15 strictly correlated electrons in a dome-shaped dot with a dome-shaped core

In the continuous plane, 15 electrons have a density ρ that is the sum of a part ∝ (1 − r²/4)^(3/2) for r < 2, holding 1.5, and a part ∝ (1 − r²/100)^(3/2) for r < 10, holding 13.5. Pairs at distance d repel with w = 1/√(d² + 1). V is the least mean repulsion of any plan, a joint distribution of the 15 positions with density ρ.

Bounds on V are rounded outwards (lower ones down, upper ones up), and percentages come from the printed numbers unless stated otherwise.

A first bound uses only ∫r²ρ = 1.5·(8/7) + 13.5·(200/7) = 2712/7. As Σ_{i<j} d² = 15Σ|r_i|² − |Σr_i|², the mean d² of the 105 pairs is at most (1/7)·(2712/7) ≈ 55.3, and since w is falling and convex in d², V is at least 105 times w at that d²: V ≥ 13.9.

Upper bounds. The mean number N(r) within r is 1, 2, … at r = 0.944, 1.47, 2.15, 2.80, 3.36, 3.87, 4.35, 4.81, 5.26, 5.73, 6.21, 6.72, 7.31, 8.04. Cut ρ into 1500 thin annuli of equal weight, deal them into 100 equally likely configurations, optimize each one's angles and rotate it at random. Placing electrons at N(r) = t, 1 + t, 2 + t, … for 0 < t < 1 gives V ≤ 18.6217, the zigzag t, 2 − t, 2 + t, 4 − t, 4 + t, … gives 18.5861, and annealing the deal gives 18.5777 (7 s).

Lower bounds. Suppose w ≥ g = u(r) + u(r′) + Σ_{l≤L} K_l(r, r′) cos lθ at all radii and mutual angles θ, where each kernel K_l is positive semidefinite. Summed over all pairs and self-pairs, its term is a sum of squared multipole moments, which average at least those of ρ (zero for l > 0). So V ≥ 14∫ρu + ½∬ρρK₀ − ½Σ∫ρK_l(r, r). A semidefinite program finds g in 20 radial splines, and interval arithmetic checks it everywhere, lowering it slightly where needed. Gaps to the best plan are relative to its repulsion:
L | unknowns | V ≥ | gap | time | g at r = r′ = 4.6
0 | 210 | 13.6016 | 27% | 4 s | 0.108
1 | 420 | 16.8682 | 9.2% | 5 s | 0.151 + 0.064 cos θ
2 | 630 | 17.9367 | 3.5% | 6 s | 0.176 + 0.098 cos θ + 0.030 cos 2θ
3 | 840 | 18.3424 | 1.3% | 9 s | 0.191 + 0.120 cos θ + 0.048 cos 2θ + 0.015 cos 3θ
4 | 1050 | 18.4959 | 0.44% | 9 s | 0.201 + 0.136 cos θ + 0.060 cos 2θ + 0.025 cos 3θ + 0.008 cos 4θ
6 | 1470 | 18.5643 | 0.072% | 15 s | 0.210 + 0.150 cos θ + 0.071 cos 2θ + 0.034 cos 3θ + 0.015 cos 4θ + 0.005 cos 5θ + 0.001 cos 6θ
8 | 1890 | 18.5654 | 0.066% | 24 s | 0.210 + 0.151 cos θ + 0.072 cos 2θ + 0.035 cos 3θ + 0.016 cos 4θ + 0.006 cos 5θ + 0.002 cos 6θ
Terms of g under 0.0005 in size are left out.

So 18.5654 ≤ V ≤ 18.5777. What follows is uncertified. In the best plan, multipole fluctuations account for 4% of the unrounded gap (l = 0), 12% (l = 1), 4% (l = 2), 4% (l = 3), 3% (l = 4), 2% (l = 5) and 3% (l = 7). The rest is any other l, w − g on the plan's pairs, and discretization.

The bound's derivative approximates the Kantorovich potential v = δV/δρ; a trap −v would balance the repulsion. The last three columns are averages over the best plan, for an electron at r and for the count within r:
r | N(r) | ρ | v − v(9) | outward force | distance to nearest neighbour | count's variance
0.4 | 0.20 | 0.39 | 2.30 | 0.13 | 1.8 | 0.2
0.71 | 0.60 | 0.35 | 2.24 | 0.22 | 1.7 | 0.2
1.5 | 2.06 | 0.19 | 2.01 | 0.32 | 1.9 | 0.3
2.6 | 3.67 | 0.097 | 1.65 | 0.32 | 2.3 | 0.3
3.5 | 5.26 | 0.088 | 1.38 | 0.30 | 2.9 | 0.2
4.2 | 6.69 | 0.080 | 1.17 | 0.29 | 3.3 | 0.2
4.9 | 8.20 | 0.071 | 0.966 | 0.29 | 3.4 | 0.5
5.6 | 9.73 | 0.061 | 0.767 | 0.28 | 3.8 | 0.5
6.4 | 11.38 | 0.049 | 0.552 | 0.26 | 3.9 | 1.0
7.2 | 12.83 | 0.036 | 0.357 | 0.23 | 4.3 | 0.6
8.4 | 14.37 | 0.017 | 0.108 | 0.19 | 4.6 | 0.5
9 | 14.79 | 0.0089 | 0 | 0.17 | 5.0 | 0.2

How closely the rounded series for g follow w at r = r′ = 4.6:
θ | w | L = 1 | L = 2 | L = 4 | L = 8
15° | 0.640 | 0.213 | 0.297 | 0.406 | 0.453
30° | 0.387 | 0.206 | 0.276 | 0.345 | 0.362
45° | 0.273 | 0.196 | 0.245 | 0.271 | 0.272
60° | 0.212 | 0.183 | 0.210 | 0.210 | 0.212
75° | 0.176 | 0.168 | 0.175 | 0.171 | 0.176
90° | 0.152 | 0.151 | 0.146 | 0.149 | 0.152
105° | 0.136 | 0.134 | 0.125 | 0.136 | 0.136
120° | 0.125 | 0.119 | 0.112 | 0.124 | 0.125
150° | 0.112 | 0.096 | 0.106 | 0.109 | 0.110
180° | 0.108 | 0.087 | 0.108 | 0.108 | 0.108

Each program's dual is a relaxed pair distribution. In any plan 15 + 2⟨Σ_{i<j} cos lθ⟩ is a mean square, but these distributions need to keep it nonnegative only for l ≤ L:
l | L = 1 | L = 2 | L = 4 | L = 8 | plan
1 | 0.1 | 0.3 | 0.1 | 0.1 | 0.05
2 | −186 | 0.2 | 1.3 | 1.4 | 1.3
3 | 55 | −168 | 0.8 | 1.8 | 1.5
4 | 198 | 66 | 9 | 4 | 4
5 | −46 | 28 | −100 | 13 | 11
6 | −142 | 163 | 85 | 4 | 5